A lower bound worked in full for the nitrosomethyl radical (H₂CNO), (3e, 3o)

The model geometry is planar Cs, with these bond lengths in Å: C–N 1.28; N–O 1.20; C–H1 1.09; C–H2 1.08. Angles: O–N–C 137°, H1–C–N 121°, H2–C–N 118°. Dihedral: H1–C–N–O 0°. H is the Coulomb Hamiltonian of 3 electrons in the 3 natural orbitals of a ²A′ CASSCF/def2-SVP solution, with 10 inner orbitals (8 a′, 2 a″) kept full.

Orbitals (Cs labels; main atomic weights):
1 (a′): σ(N–O); O 2p 54%, N 2p 36%
2 (a′): in-plane π*(N–O); O 2p 67%, N 2p 24%
3 (a′): σ*(N–O); O 2p 31%, N 2p 29%, N 2s 20%

With E_pq = Σ_σ a†_pσ a_qσ, and leaving out the constant energy of the nuclei and inner orbitals, H = Σ h_pq E_pq + ½ Σ (pq|rs)(E_pq E_rs − δ_qr E_ps). The integrals below, rounded to whole millihartrees (mEh), define this finite model, whose lower bounds say nothing about the continuum. Those not related to them by permutation symmetry are zero.
h₁₁ = −2381, h₂₂ = −1624, h₃₃ = −1156, h₁₂ = −25, h₁₃ = 114, h₂₃ = 7
(11|11) = 821, (22|22) = 603, (33|33) = 909, (11|22) = 589, (11|33) = 835, (22|33) = 626
(12|12) = 30, (13|13) = 222, (23|23) = 32
(11|12) = 5, (11|13) = −35, (11|23) = −24, (12|13) = −43, (12|22) = 19, (12|23) = −11, (12|33) = −3, (13|22) = −84, (13|23) = −16, (13|33) = −34, (22|23) = 2, (23|33) = −21

Enclose its lowest doublet energy E by a trial state and a certificate short enough to check.

Energy bounds are rounded outwards (lower ones down, upper ones up), and floors on eigenvalues and the certificate's constant are rounded down. Gaps come from the printed energies.

The determinant Φ with occupations |210⟩ has E₀ = 2h₁₁ + h₂₂ + (11|11) + 2(11|22) − (12|12) = −4417. These orthogonal functions have its spin:
E₃₁²Φ/2, with coupling to Φ (13|13) = 222, lies −2h₁₁ + 2h₃₃ − (11|11) + (33|33) − 2(11|22) + 2(22|33) + (12|12) − (23|23) = 2610 above it
E₂₁E₃₁Φ, with coupling to Φ (12|13) = −43, lies −2h₁₁ + h₂₂ + h₃₃ − (11|11) + (22|22) − 2(11|22) + 2(22|33) + (12|12) − (23|23) = 1836 above it
On Φ and these, H − E₀ has the lower triangle [0; 222, 2610; −43, −12, 1836]. The coefficients 1, −0.08, 0.02 give E ≤ −4417 − 19.7632/1.0068 ≤ −4436.62. Full CI, which is numerically exact, gives E ≤ −4437.036, so the correlation energy E₀ − E is 20.036 mEh.

On 3 electrons, H is a sum over pairs of K = (h + h′)/2 + v, where h and h′ act on the pair's two electrons and v is their repulsion. A doublet has on average 1.5 singlet and 1.5 triplet pairs. Each costs at least K's lowest eigenvalue for its spin (the D condition). The normalized pair 11 has 2×(−2381)/2 + 821 = −1560.0, and 12 has (−2381 − 1624)/2 + 589 ± 30. Here are K's blocks, as rounded lower triangles, each with a floor on its eigenvalues that was proved by exact elimination.
Singlet 11, 12, 13, 22, 23, 33: [−1560.0; −10.6, −1383.5; 31.1, −63.5, −711.5; 30.0, 9.2, −15.6, −1021.0; −60.8, −38.0, −31.5, 7.8, −732.0; 222.0, −22.6, 32.5, 32.0, −24.7, −247.0] ≥ −1602.2
Triplet 12, 13, 23: [−1443.5; 22.5, −1155.5; 16.0, 0.5, −796.0] ≥ −1445.7
So E ≥ −1.5×1602.2 − 1.5×1445.7 ≥ −4571.9, a gap of 673% of the correlation energy.

Holes give the Q condition. The full shell has the Fock elements F₁₁ = −2381 + 821 + 2×589 − 30 + 2×835 − 222 = 1036, F₂₂ = −1624 + 603 + 2×589 − 30 + 2×626 − 32 = 1347, F₃₃ = −1156 + 909 + 2×835 − 222 + 2×626 − 32 = 2421, F₁₂ = 9, F₁₃ = −112 and F₂₃ = −17, and the energy tr(h + F) = −357. Its 3 holes have −F for h and the same repulsion, and form 1.5 singlet and 1.5 triplet pairs.
Singlet 11, 12, 13, 22, 23, 33: [−215.0; 0.7, −572.5; 29.7, −58.5, −671.5; 30.0, 20.5, −15.6, −744.0; −60.8, −39.0, −23.5, 14.8, −1226.0; 222.0, −22.6, 31.1, 32.0, −17.7, −1512.0] ≥ −1551.3
Triplet 12, 13, 23: [−632.5; 27.5, −1115.5; 17.0, 8.5, −1290.0] ≥ −1290.8
So E ≥ −357 − 1.5×1551.3 − 1.5×1290.8 ≥ −4620.2, a gap of 914%.

Subtracting squares first does better. Let γ_pq = ⟨E_pq⟩ and Γ_pq,rs = Σ_στ ⟨a†_pσ a†_qτ a_sτ a_rσ⟩ = Γ_qp,sr = Γ_rs,pq in a real state, so that ⟨H⟩ = Σ h_pq γ_pq + ½ Σ (pr|qs) Γ_pq,rs. ‖B‖² is ⟨B†B⟩ summed over any spin components, P†_pq = a†_p↑a†_q↓ + a†_q↑a†_p↓ (one term if p = q), and σ_pq = a†_p σ a_q with Pauli's matrices.
s₁ = ‖P†₁₃ + 0.09P†₁₁ − 0.09P†₁₂ + 0.01P†₃₃‖² = 2.0244 − 1.0162γ₁₁ − 0.0081γ₂₂ − 1.0001γ₃₃ + 0.0162γ₁₂ − 0.2γ₁₃ + 0.18γ₂₃ + 0.00405Γ₁₁,₁₁ + 0.0081Γ₁₂,₁₂ + 0.0081Γ₁₂,₂₁ + Γ₁₃,₁₃ + Γ₁₃,₃₁ + 0.00005Γ₃₃,₃₃ − 0.0162Γ₁₁,₁₂ + 0.18Γ₁₁,₁₃ + 0.0009Γ₁₁,₃₃ − 0.18Γ₁₂,₁₃ − 0.18Γ₁₂,₃₁ − 0.0018Γ₁₂,₃₃ + 0.02Γ₁₃,₃₃
s₂ = ‖σ₁₃ − 0.08σ₃₁ + 0.04σ₂₁ + 0.02σ₂₂‖² = 0.024γ₁₁ + 0.0012γ₂₂ + 3γ₃₃ + 0.0048γ₁₂ − 0.0032Γ₁₂,₁₂ − 0.0016Γ₁₂,₂₁ − 2.0128Γ₁₃,₁₃ − 1.0064Γ₁₃,₃₁ − 0.0012Γ₂₂,₂₂ − 0.24Γ₁₁,₂₃ + 0.48Γ₁₁,₃₃ + 0.0128Γ₁₂,₁₃ − 0.0048Γ₁₂,₂₂ − 0.0736Γ₁₂,₂₃ + 0.0064Γ₁₂,₃₁ − 0.0368Γ₁₂,₃₂
s₃ = ‖P†₁₁ − 0.37P†₁₂ − 0.12P†₁₃ + 0.1P†₃₃‖² = 1.3126 − 1.1513γ₁₁ − 0.1369γ₂₂ − 0.0244γ₃₃ + 0.74γ₁₂ + 0.264γ₁₃ − 0.0888γ₂₃ + 0.5Γ₁₁,₁₁ + 0.1369Γ₁₂,₁₂ + 0.1369Γ₁₂,₂₁ + 0.0144Γ₁₃,₁₃ + 0.0144Γ₁₃,₃₁ + 0.005Γ₃₃,₃₃ − 0.74Γ₁₁,₁₂ − 0.24Γ₁₁,₁₃ + 0.1Γ₁₁,₃₃ + 0.0888Γ₁₂,₁₃ + 0.0888Γ₁₂,₃₁ − 0.074Γ₁₂,₃₃ − 0.024Γ₁₃,₃₃
s₄ = ‖P†₂₂ + 0.22P†₁₁‖² = 1.0484 − 0.0484γ₁₁ − γ₂₂ + 0.0242Γ₁₁,₁₁ + 0.5Γ₂₂,₂₂ + 0.22Γ₁₁,₂₂
s₅ = ‖σ₃₃‖² = 3γ₃₃ − 3Γ₃₃,₃₃

In ⟨H⟩ − 487.3s₁ − 316.9s₂ − 24s₃ − 107.8s₄ − 96.9s₅, these coefficients change:
constant: −2.0244×487.3 − 1.3126×24 − 1.0484×107.8 ≥ −1131.02
γ₁₁: −2381 + 1.0162×487.3 − 0.024×316.9 + 1.1513×24 + 0.0484×107.8 ≈ −1860.56
γ₂₂: −1624 + 0.0081×487.3 − 0.0012×316.9 + 0.1369×24 + 107.8 ≈ −1509.35
γ₃₃: −1156 + 1.0001×487.3 − 3×316.9 + 0.0244×24 − 3×96.9 ≈ −1909.47
γ₁₂: −50 − 0.0162×487.3 − 0.0048×316.9 − 0.74×24 ≈ −77.18
γ₁₃: 228 + 0.2×487.3 − 0.264×24 ≈ 319.12
γ₂₃: 14 − 0.18×487.3 + 0.0888×24 ≈ −71.58
Γ₁₁,₁₁: 410.5 − 0.00405×487.3 − 0.5×24 − 0.0242×107.8 ≈ 393.92
Γ₁₂,₁₂: 589 − 0.0081×487.3 + 0.0032×316.9 − 0.1369×24 ≈ 582.78
Γ₁₂,₂₁: 30 − 0.0081×487.3 + 0.0016×316.9 − 0.1369×24 ≈ 23.27
Γ₁₃,₁₃: 835 − 487.3 + 2.0128×316.9 − 0.0144×24 ≈ 985.21
Γ₁₃,₃₁: 222 − 487.3 + 1.0064×316.9 − 0.0144×24 ≈ 53.28
Γ₂₂,₂₂: 301.5 + 0.0012×316.9 − 0.5×107.8 ≈ 247.98
Γ₃₃,₃₃: 454.5 − 0.00005×487.3 − 0.005×24 + 3×96.9 ≈ 745.06
Γ₁₁,₁₂: 10 + 0.0162×487.3 + 0.74×24 ≈ 35.65
Γ₁₁,₁₃: −70 − 0.18×487.3 + 0.24×24 ≈ −151.95
Γ₁₁,₂₂: 30 − 0.22×107.8 ≈ 6.28
Γ₁₁,₂₃: −86 + 0.24×316.9 ≈ −9.94
Γ₁₁,₃₃: 222 − 0.0009×487.3 − 0.48×316.9 − 0.1×24 ≈ 67.05
Γ₁₂,₁₃: −48 + 0.18×487.3 − 0.0128×316.9 − 0.0888×24 ≈ 33.53
Γ₁₂,₂₂: 38 + 0.0048×316.9 ≈ 39.52
Γ₁₂,₂₃: −22 + 0.0736×316.9 ≈ 1.32
Γ₁₂,₃₁: −86 + 0.18×487.3 − 0.0064×316.9 − 0.0888×24 ≈ −2.45
Γ₁₂,₃₂: −168 + 0.0368×316.9 ≈ −156.34
Γ₁₂,₃₃: −32 + 0.0018×487.3 + 0.074×24 ≈ −29.35
Γ₁₃,₃₃: −68 − 0.02×487.3 + 0.024×24 = −77.17
Sharing each, unrounded, among its equal moments gives new integrals, and a new K.
Singlet 11, 12, 13, 22, 23, 33: [−1072.73; −2.07, −1078.90; 5.38, −2.36, −846.52; 6.28, 0.66, −15.56, −1013.39; −7.03, 2.27, −38.29, −22.48, −1051.41; 67.05, −20.75, 58.26, 32.00, −55.01, −419.35] ≥ −1079.71
Triplet 12, 13, 23: [−1125.45; 0.09, −953.09; −0.95, −6.29, −1115.41] ≥ −1125.55
So E ≥ −1131.02 − 1.5×1079.71 − 1.5×1125.55 = −4438.91, a gap of 9.4%, and with the short trial state −4438.91 ≤ E ≤ −4436.62.

What each square buys, with the weights optimized afresh each time:
square | E ≥ with those up to it | E ≥ with all but it
s₁ | −4471.8 | −4552.3
s₂ | −4456.2 | −4462.2
s₃ | −4447.8 | −4447.9
s₄ | −4444.2 | −4444.7
s₅ | −4438.9 | −4444.2

A semidefinite program over all squares of aa, a†a† and a†a (DQG) certifies −4437.261 (a gap of 1.1%, in 0.01 s). Adding T1 and T2′, the sums of two squares of cubic operators whose three-electron terms cancel, gives −4437.037 (exact but for rounding).